Moment hierarchy for the spin-1/2 Heisenberg model on the pendant-spin hyperhoneycomb lattice, J = (1, 1, 1)

Spins 1/2 sit on the infinite hyperhoneycomb lattice with one extra site hanging from every site. Its 3D cell has eight sites (A1 to A4, B1 to B4), and A2(0,1,0) is A2 shifted by (0,1,0) cells. Each cell's ten bonds form three symmetry classes:
class 1, J₁ = 1: A1–A3, A2–A4 (making dimers)
class 2, J₂ = 1: A1–A2, A1–A2(0,1,0), A3–A4(0,0,1), A3–A4(−1,0,1) (making chains)
class 3, J₃ = 1: A1–B1, A2–B3, A3–B4, A4–B2 (to the pendant sites, making dimers)
H = Σ J Sᵢ·Sⱼ counts each bond once, with ħ = 1. Bound the ground-state energy per site, e.

Bounds and proved ranges are rounded outwards (lower ends down, upper ends up), and a tiny safety margin can shift even round values. Gaps and percentages come from the printed numbers.

Let c₁, c₂, c₃ be the means of ⟨S·S⟩ over each class. Then e = 0.25 c₁ + 0.5 c₂ + 0.5 c₃. Squares give a first bound. Their four-spin terms cancel by S×S = iS, and an unbonded pair is given its extreme S·S.
Let S be A1's spin, and L₁ the spin of A3, L₂ the sum over A2, A2(0,1,0) and L₃ the spin of B1. For U = −1.87 S − 0.21 L₁ − 0.21 L₂ − 0.5 L₃ + iS×(0.41 L₁ + 0.41 L₂ + L₃) and V = 0.93 + S·(0.41 L₁ + 0.41 L₂ + L₃),
  0 ≤ U†·U + V² = 3.487575 + 2.7411 S·L₁ + 2.7411 S·L₂ + 5.47 S·L₃ + 0.170175 L₁² + 0.34035 L₁·L₂ + 0.825 L₁·L₃ + 0.170175 L₂² + 0.825 L₂·L₃ + L₃².
On average S·L₁ = c₁, S·L₂ = 2c₂, S·L₃ = c₃, L₁² = 0.75, L₁·L₂ ≤ 0.5, L₁·L₃ ≤ 0.25, L₂² ≤ 2, L₂·L₃ ≤ 0.5 and L₃² = 0.75, so 2.7411 c₁ + 5.4822 c₂ + 5.47 c₃ ≥ −879117/160000.
Multiplying by 0.0912 gives e ≥ −0.5011 + R, with the remainder R = 0.00002 c₁ + 0.00003 c₂ + 0.00114 c₃ (rounded away from zero). Since c₁ ≥ −3/4, c₂ ≥ −3/4 and c₃ ≥ −3/4, R ≥ −0.0009. So e ≥ −0.5020.

Any state bounds e from above. These repeat a unit along the given cell vectors, perhaps with commuting or disjoint gates on top, so that interval arithmetic can evaluate them on the infinite lattice.
optimized unit | repeated by | e ≤
eight unentangled spins | (1,0,0) (0,1,0) (0,0,1) | −0.3125 + 10⁻⁶
eight spins with 10 commuting gates exp(−iθSᶻSᶻ), one a bond, in local axes | (1,0,0) (0,1,0) (0,0,1) | −0.4329
one 16-site cluster | (1,1,−2) (1,0,0) (0,1,0) | −0.4293
one 16-site cluster joined by three 4-site gates | (1,0,0) (0,2,0) (0,1,−1) | −0.4486

The matrix ⟨P†Q⟩ over any list of operators is positive semidefinite in every state. A ground state averaged over symmetries keeps its energy, so entries can be equated under translations and 16 point operations, and many vanish or coincide by spin symmetries and time reversal. Optimizing over the remaining entries, or moments, is a semidefinite program, whose dual certificate is verified in interval arithmetic. Lists are centred on A1 and B1, with 1 included, and reach is the sum of an operator's sites' distances from the centre, in bonds. For example, with A1, A3, A2 as sites 0 to 2, the matrix's real part, summed over components, includes
P \ Q | S₀ | S₁ | S₂ | iS₀×S₁ | iS₀×S₂
S₀ | 3/4 | c₁ | c₂ | −c₁ | −c₂
S₁ | c₁ | 3/4 | ⟨S₁·S₂⟩ | c₁ | 0
S₂ | c₂ | ⟨S₁·S₂⟩ | 3/4 | 0 | c₂
iS₀×S₁ | −c₁ | c₁ | 0 | 3/8 − (1/2)c₁ | (1/2)⟨S₁·S₂⟩
iS₀×S₂ | −c₂ | 0 | c₂ | (1/2)⟨S₁·S₂⟩ | 3/8 − (1/2)c₂

rung | operators added (how many at each centre) | moments | e ≥ | relative gap to −0.4486 | uncertified c₁, c₂, c₃ | seconds
1 | Sᵢ to reach 1 (5+2) | 7 | −0.9376 | 109% | −0.75, −0.75, −0.75 | <0.1
2 | Sᵢ to reach 4 (68+32) | 175 | −0.9376 | 109% | −0.75, −0.75, −0.75 | <0.1
3 | Sᵢ·Sⱼ on bonds to reach 7 (67+31) | 371 | −0.6365 | 42% | −0.46, −0.46, −0.58 | 0.2
4 | Sᵢ×Sⱼ on bonds to reach 5 (31+13) | 525 | −0.4707 | 4.9% | −0.28, −0.28, −0.52 | 0.4
5 | rank-2 SᵢSⱼ on bonds to reach 5 (31+13) | 525 | −0.4707 | 4.9% | −0.28, −0.28, −0.52 | 0.4
6 | products of spins two steps apart to reach 2 (45+9) | 933 | −0.4666 | 4.0% | −0.26, −0.26, −0.54 | 0.9
7 | three-spin products to reach 3 (60+12) | 1378 | −0.4639 | 3.4% | −0.26, −0.26, −0.54 | 2
8 | Sᵢ to reach 5 (130+68); Sᵢ·Sⱼ on bonds to reach 9 (139+67); Sᵢ×Sⱼ on bonds to reach 7 (67+31); rank-2 SᵢSⱼ on bonds to reach 7 (67+31); products of spins two steps apart to reach 4 (126+45); three-spin products to reach 5 (96+24) | 4441 | −0.4615 | 2.9% | −0.25, −0.25, −0.55 | 41
Rank 2 is the symmetric traceless part of the tensor product, and pairs two steps apart get all three products. Three-spin products live on connected triples, as Sᵢ(Sⱼ·Sₖ) and Sᵢ·(Sⱼ×Sₖ). The levels of a two-arm star require c₁ + c₃ ≥ −1, but rungs 1, 2 and 3 have −1.50, −1.50 and −1.04. Rung 4 has −0.80.

Starting from rung 7's −0.4639, each group of operators is either dropped or extended by one shell, and the extensions' gains were used to choose rung 8:
operators | e ≥ if dropped | next reach (how many) | moments | e ≥ if extended
Sᵢ | −0.4691 | 5 (130+68) | 1960 | −0.4632
Sᵢ·Sⱼ on bonds | −0.4639 | 9 (139+67) | 1752 | −0.4639
Sᵢ×Sⱼ on bonds | −0.4698 | 7 (67+31) | 1806 | −0.4630
rank-2 SᵢSⱼ on bonds | −0.4639 | 7 (67+31) | 1806 | −0.4639
products of spins two steps apart | −0.4648 | 4 (126+45) | 2114 | −0.4631
three-spin products | −0.4666 | 5 (96+24) | 2074 | −0.4634
Dropping Sᵢ×Sⱼ on bonds costs most, 0.0059 or 39% of that rung's gap. Adding Sᵢ·Sⱼ on bonds gained 0.3011 at first, but none of that is lost by dropping them now.

Rung 8 raises the −0.5020 worked out above to −0.4615, with a separate certificate that isn't printed. So −0.4615 ≤ e ≤ −0.4486, which is 0.1361 to 0.1490 below the unentangled state's −0.3125. Quantum Monte Carlo on 1152 sites at temperature 1/40 gives an uncertified −0.4540 ± 0.0001, 58% of the way from the lower bound to the upper. Minimizing and maximizing a mean under rung 7 and e ≤ −0.4486 bounds it too.
symmetry-averaged mean | rung 8, uncertified | best trial state | proved range
c₁ | −0.250 | −0.233 | −0.415 to −0.082
c₂ | −0.250 | −0.229 | −0.357 to −0.127
c₃ | −0.548 | −0.552 | −0.674 to −0.399
S·S on A1–B3 (2 steps) | 0.188 | not run | 0.100 to 0.236
S·S on A1–B4 (2 steps) | 0.187 | not run | 0.051 to 0.246
S·S on A1–A3(1,0,0) (3 steps) | −0.095 | not run | −0.239 to 0.081
S·S on A1–B2 (3 steps) | −0.134 | not run | not run
S·S on A1–A1(1,0,0) (4 steps) | 0.089 | not run | not run

At other values of the spin S, rung 7 and a state with commuting gates, its repeating unit and angles chosen afresh for each row, give these bounds, beside the rung's uncertified means, all divided by S²:
S | e/S² ≥ | e/S² ≤ | relative gap | c₁ | c₂ | c₃ | S·S on A1–B3
1 | −1.5219 | −1.4629 | 4.0% | −1.07 | −1.07 | −1.44 | 0.90
3/2 | −1.4242 | −1.3874 | 2.7% | −1.05 | −1.05 | −1.27 | 0.94
2 | −1.3780 | −1.3515 | 2.0% | −1.04 | −1.04 | −1.19 | 0.95
5/2 | −1.3512 | −1.3304 | 1.6% | −1.03 | −1.03 | −1.15 | 0.96
3 | −1.3336 | −1.3166 | 1.3% | −1.03 | −1.03 | −1.12 | 0.97